Uncertainty principles compared for a three-term power-law potential in two dimensions

(a) A particle in two dimensions has H = −∇² + V with V = r⁴/2 + 9r² + 5/r² (ħ²/2m = 1). E₀ is its lowest energy with angular momentum ℓ = 2. Find which inequalities for the kinetic energy T bound E₀, and how well.
(b) As in (a), with V = 2r⁴ + 9r² + 5/r².
(c) As in (a), with V = 4r⁴ + 9r² + 5/r².

Bounds are rounded outwards (lower ones down, upper ones up). Gaps and percentages come from the rounded numbers as printed.

(a) Writing ψ = r²e^(2iθ)f(r) makes f a radial function in 6 dimensions, with ∇²f = f″ + 5f′/r and weight r⁵.

The radial field r^q has divergence (q + 5)r^(q − 1), so Cauchy–Schwarz gives 4T⟨r^(2q)⟩ ≥ (q + 5)²⟨r^(q − 1)⟩². The power means ⟨r^k⟩^(1/k) grow with k.

Hardy, q = −1. T ≥ 4⟨1/r²⟩, so H ≥ U = r⁴/2 + 9r² + 9/r², and
  r²(U − 147/8) = r⁶/2 + 9r⁴ − 147r²/8 + 9 = (r² − 1)²(r²/2 + 239/32) + (81/32)(r² − 7/9)² ≥ 0
gives E₀ ≥ 147/8 = 18.375.

Coulomb, q = 0. With s = 1/⟨1/r⟩, T ≥ 25/(4s²), while ⟨r⁴⟩ ≥ s⁴, ⟨r²⟩ ≥ s² and ⟨1/r²⟩ ≥ 1/s². So ⟨H⟩ ≥ F = s⁴/2 + 9s² + 45/(4s²), and
  s²(F − 62/3) = s⁶/2 + 9s⁴ − 62s²/3 + 45/4 = (s² − 1)²(s²/2 + 71/12) + (49/12)(s² − 8/7)² ≥ 0
gives E₀ ≥ 62/3 > 20.666.

Heisenberg, q = 1. With s = √⟨r²⟩, T ≥ 9/s², while ⟨r⁴⟩ ≥ s⁴, ⟨r²⟩ = s² and ⟨1/r²⟩ ≥ 1/s². So ⟨H⟩ ≥ F = s⁴/2 + 9s² + 14/s², and
  s²(F − 185/8) = s⁶/2 + 9s⁴ − 185s²/8 + 14 = (1/2)s²(s² − 1)² + 10(s² − 189/160)² + 119/2560 ≥ 0
gives E₀ ≥ 185/8 = 23.125.

Upper bound. The mean energy of any trial state is at least E₀. The state f = r e^(−ar²/2) has ⟨rⁿ⁺²⟩/⟨rⁿ⟩ = (n + 8)/(2a), and kinetic energy 7a/3. So ⟨H⟩ = 7a/3 + 10/a² + 36/a + 5a/3, which has a minimum near a = 3.25, and a = 10/3 gives E₀ ≤ 70/9 + 9/10 + 54/5 + 50/9 = 751/30 < 25.034.

So 23.125 ≤ E₀ ≤ 25.034, a gap of 17% of the height above the bottom of the well (11.3). Numerically (uncertified) E₀ ≈ 25.0204. On the same scale the lower bounds 18.375, 20.666 and 23.125 miss it by 59%, 39% and 17%, and the upper by 0.12%.

(b) Hardy, q = −1. T ≥ 4⟨1/r²⟩, so H ≥ U = 2r⁴ + 9r² + 9/r², and
  r²(U − 157/8) = 2r⁶ + 9r⁴ − 157r²/8 + 9 = 2r²(r² − 3/4)² + 12(r² − 83/96)² + 23/768 ≥ 0
gives E₀ ≥ 157/8 = 19.625.

Coulomb, q = 0. With s = 1/⟨1/r⟩, T ≥ 25/(4s²), while ⟨r⁴⟩ ≥ s⁴, ⟨r²⟩ ≥ s² and ⟨1/r²⟩ ≥ 1/s². So ⟨H⟩ ≥ F = 2s⁴ + 9s² + 45/(4s²), and
  s²(F − 133/6) = 2s⁶ + 9s⁴ − 133s²/6 + 45/4 = 2s²(s² − 1)² + 13(s² − 145/156)² + 35/1872 ≥ 0
gives E₀ ≥ 133/6 > 22.166.

Heisenberg, q = 1. With s = √⟨r²⟩, T ≥ 9/s², while ⟨r⁴⟩ ≥ s⁴, ⟨r²⟩ = s² and ⟨1/r²⟩ ≥ 1/s². So ⟨H⟩ ≥ F = 2s⁴ + 9s² + 14/s², and
  s²(F − 999/40) = 2s⁶ + 9s⁴ − 999s²/40 + 14 = 2s²(s² − 1)² + 13(s² − 83/80)² + 43/6400 ≥ 0
gives E₀ ≥ 999/40 = 24.975.

Upper bound. The state f = r e^(−ar²/2) has ⟨rⁿ⁺²⟩/⟨rⁿ⟩ = (n + 8)/(2a), and kinetic energy 7a/3. So ⟨H⟩ = 7a/3 + 40/a² + 36/a + 5a/3, which has a minimum near a = 3.78, and a = 11/3 gives E₀ ≤ 77/9 + 360/121 + 108/11 + 55/9 = 9968/363 < 27.461.

So 24.975 ≤ E₀ ≤ 27.461, a gap of 19% of the height above the bottom of the well (13.0). Numerically (uncertified) E₀ ≈ 27.4203. On the same scale the lower bounds 19.625, 22.166 and 24.975 miss it by 60%, 40% and 19%, and the upper by 0.31%.

(c) Hardy, q = −1. T ≥ 4⟨1/r²⟩, so H ≥ U = 4r⁴ + 9r² + 9/r², and
  r²(U − 167/8) = 4r⁶ + 9r⁴ − 167r²/8 + 9 = 4r²(r² − 3/4)² + 15(r² − 37/48)² + 67/768 ≥ 0
gives E₀ ≥ 167/8 = 20.875.

Coulomb, q = 0. With s = 1/⟨1/r⟩, T ≥ 25/(4s²), while ⟨r⁴⟩ ≥ s⁴, ⟨r²⟩ ≥ s² and ⟨1/r²⟩ ≥ 1/s². So ⟨H⟩ ≥ F = 4s⁴ + 9s² + 45/(4s²), and
  s²(F − 71/3) = 4s⁶ + 9s⁴ − 71s²/3 + 45/4 = 4s²(s² − 3/4)² + 15(s² − 311/360)² + 479/8640 ≥ 0
gives E₀ ≥ 71/3 > 23.666.

Heisenberg, q = 1. With s = √⟨r²⟩, T ≥ 9/s², while ⟨r⁴⟩ ≥ s⁴, ⟨r²⟩ = s² and ⟨1/r²⟩ ≥ 1/s². So ⟨H⟩ ≥ F = 4s⁴ + 9s² + 14/s², and
  s²(F − 134/5) = 4s⁶ + 9s⁴ − 134s²/5 + 14 = 4s²(s² − 1)² + 17(s² − 77/85)² + 21/425 ≥ 0
gives E₀ ≥ 134/5 = 26.8.

Upper bound. The state f = r e^(−ar²/2) has ⟨rⁿ⁺²⟩/⟨rⁿ⟩ = (n + 8)/(2a), and kinetic energy 7a/3. So ⟨H⟩ = 7a/3 + 80/a² + 36/a + 5a/3, which has a minimum near a = 4.28, and a = 13/3 gives E₀ ≤ 91/9 + 720/169 + 108/13 + 65/9 = 15160/507 < 29.902.

So 26.800 ≤ E₀ ≤ 29.902, a gap of 21% of the height above the bottom of the well (14.7). Numerically (uncertified) E₀ ≈ 29.8508. On the same scale the lower bounds 20.875, 23.666 and 26.800 miss it by 61%, 42% and 21%, and the upper by 0.35%.